Bounds on the spin states of an octahedral d⁵ complex

The cluster has seven orbitals and nine electrons, with model parameters in eV:
- ion A: orbitals xz, yz, xy, z² and x²−y² at ε = −17.6, with z² and x²−y² raised by 1.5; U = 5, J = 0.8
- ligand L: orbitals z² and x²−y² at ε = 0; no interaction
Each atom has Σ εᵢnᵢ + U Σ nᵢ↑nᵢ↓, plus Kanamori's (U − 5J/2)nᵢnⱼ − 2J Sᵢ·Sⱼ + J(c†ᵢ↑c†ᵢ↓cⱼ↓cⱼ↑ + h.c.) for each pair of its orbitals. The hopping −t Σσ (c†ᵢσ cⱼσ + h.c.) has t = 1.36 for A(z²)–L(z²) and A(x²−y²)–L(x²−y²). Ligand orbitals are named after the d orbitals whose symmetry they share.

E(S) is this finite model's lowest energy with total spin S, measured from −59 eV, the rounded minimum without hopping. Which spin is lowest, and how much of the Hilbert space does a proof need?

Bounds are rounded outwards (lower ones down, upper ones up, after a tiny safety margin that can shift even round values). Unless stated otherwise, differences and percentages come from the printed numbers, and those marked ≤ are rounded up.

Write n(s) for an atom with n electrons and spin s. The atomic multiplets used below are
- A: 5(5/2) at −59; 5(3/2) at −55.9; 5(1/2) at −54.539; 6(2) at −58 and −56.5; 6(1) at −55.811, −54.8 and −53.678; 6(0) at −54.211; 7(3/2) at −54.4 and −52.9; 7(1/2) at −52
- L: 0 for any filling

Sort the states of spin S into classes by the multiplet on each atom. If a state's parts have lengths xₖ, then ⟨H⟩ ≥ Σ fₖxₖ² − 2Σ τₖₗxₖxₗ, where fₖ is class k's atomic energy and τₖₗ, for l < k, is the norm of the hopping between two classes. So this comparison matrix's lowest eigenvalue bounds E(S) from below. H also conserves the parity of the electron count in each of {A(z²), L(z²)}, {A(x²−y²), L(x²−y²)}, A(xz), A(yz) and A(xy), so each parity sector can have its own matrix, and E(S) is at least the least of their bounds. Numerically a lowest state lies in (even, even, even, even, odd) for S = 1/2, (even, odd, odd, odd, even) for S = 3/2 and (odd, odd, odd, odd, odd) for S = 5/2. There the matrix has 20 classes for S = 1/2, 10 classes for S = 3/2 and three classes for S = 5/2, of which the table lists the main ones.

class | A L | f | τ to earlier rows, S = 1/2 | τ to earlier rows, S = 3/2 | τ to earlier rows, S = 5/2 | x² at the bound, S = 5/2 | true weight
1 | 5(5/2) 4(0) | 0 | no such state | no such state | – | 0.728 | 0.728
2 | 6(2) 3(1/2) | 1 | no such state | – | no such state | – | –
3 | 6(2) 3(1/2) | 2.5 | no such state | no such state | 1.92 to 1 | 0.259 | 0.259
4 | 5(3/2) 4(0) | 3.1 | no such state | 1.48 to 2 | no such state | – | –
5 | 6(1) 3(1/2) | 3.189 | – | no such state | no such state | – | –
6 | 6(1) 3(1/2) | 4.2 | no such state | 1.48 to 4 | no such state | – | –
7 | 5(1/2) 4(0) | 4.461 | 2.29 to 5 | no such state | no such state | – | –
8 | 7(3/2) 2(1) | 4.6 | 2.14 to 5 | no such state | no such state | – | –
9 | 6(0) 3(1/2) | 4.789 | 1.32 to 7 | no such state | no such state | – | –
10 | 6(1) 3(1/2) | 5.322 | no such state | 0.988 to 4 | no such state | – | –
11 | 7(3/2) 2(0) | 6.1 | no such state | 1.86 to 2, 1.36 to 6, 1.08 to 10 | no such state | – | –
12 | 7(3/2) 2(1) | 6.1 | no such state | 0.833 to 2, 1.39 to 6, 0.809 to 10 | no such state | – | –
13 | 7(1/2) 2(0) | 7 | 1.61 to 5, 1.31 to 9 | no such state | no such state | – | –
14 | 7(1/2) 2(1) | 7 | 0.656 to 5, 1.97 to 9 | no such state | no such state | – | –
the rest | … | … | … | … | … | 0.013 | 0.013

With their entries unrounded, the whole matrices' lowest eigenvalues are at least −0.3220, −0.8108 and −1.1473. Next, keep all states below a cut in f. Alone they give an upper bound. Keeping their coupling to the rest, whose own block is replaced by floors from its comparison matrix, gives a lower bound. For S = 5/2 the cuts keep 1, 11, 14, 21 and 21 of 21 states. The last row is a verified diagonalization, and the others took 1.1 s in all.

method | E(1/2) | E(3/2) | E(5/2)
classes by charge alone | ≥ −0.764 | ≥ −1.511 | ≥ −1.727
classes by multiplet | ≥ −0.544 | ≥ −0.811 | ≥ −1.148
classes by multiplet and parity | ≥ −0.322 | ≥ −0.811 | ≥ −1.148
cut at 1 eV | ≥ −0.322 | ≥ −0.811 | [−1.148, 0.001]
cut at 3 eV | ≥ −0.322 | [−0.811, 1.001] | [−1.148, −1.043]
cut at 6 eV | [−0.322, 0.558] | [−0.672, 0.064] | [−1.148, −1.043]
cut at 10 eV | [−0.196, 0.033] | [−0.620, −0.587] | [−1.148, −1.147]
cut at 16 eV | [−0.149, −0.143] | [−0.620, −0.619] | [−1.148, −1.147]
all states | [−0.1485, −0.1484] | [−0.6200, −0.6199] | [−1.1473, −1.1472]

For S = 5/2 the multiplet bound in the sector shown is tight to 10⁻⁶ eV before rounding. The ground state is a sextet, and the quartet is 527.2 to 527.4 meV higher. Given its upper bound, the rows down to classes by multiplet already exclude the other spins shown.

With every hopping scaled, the bound by multiplet and parity and a numerical eigenvector give these brackets.

factor | E(1/2) | E(3/2) | E(5/2) | width/|E(5/2)|
0.25 | [2.7527, 2.7619] | [0.8820, 0.8838] | [−0.09031, −0.09030] | ≤0.02%
0.5 | [1.870, 1.913] | [0.525, 0.548] | [−0.33961, −0.33960] | ≤0.01%
1.5 | [−2.782, −2.423] | [−2.638, −2.163] | [−2.17614, −2.17613] | ≤0.01%
2 | [−5.384, −4.814] | [−4.677, −3.885] | [−3.31672, −3.31671] | ≤0.01%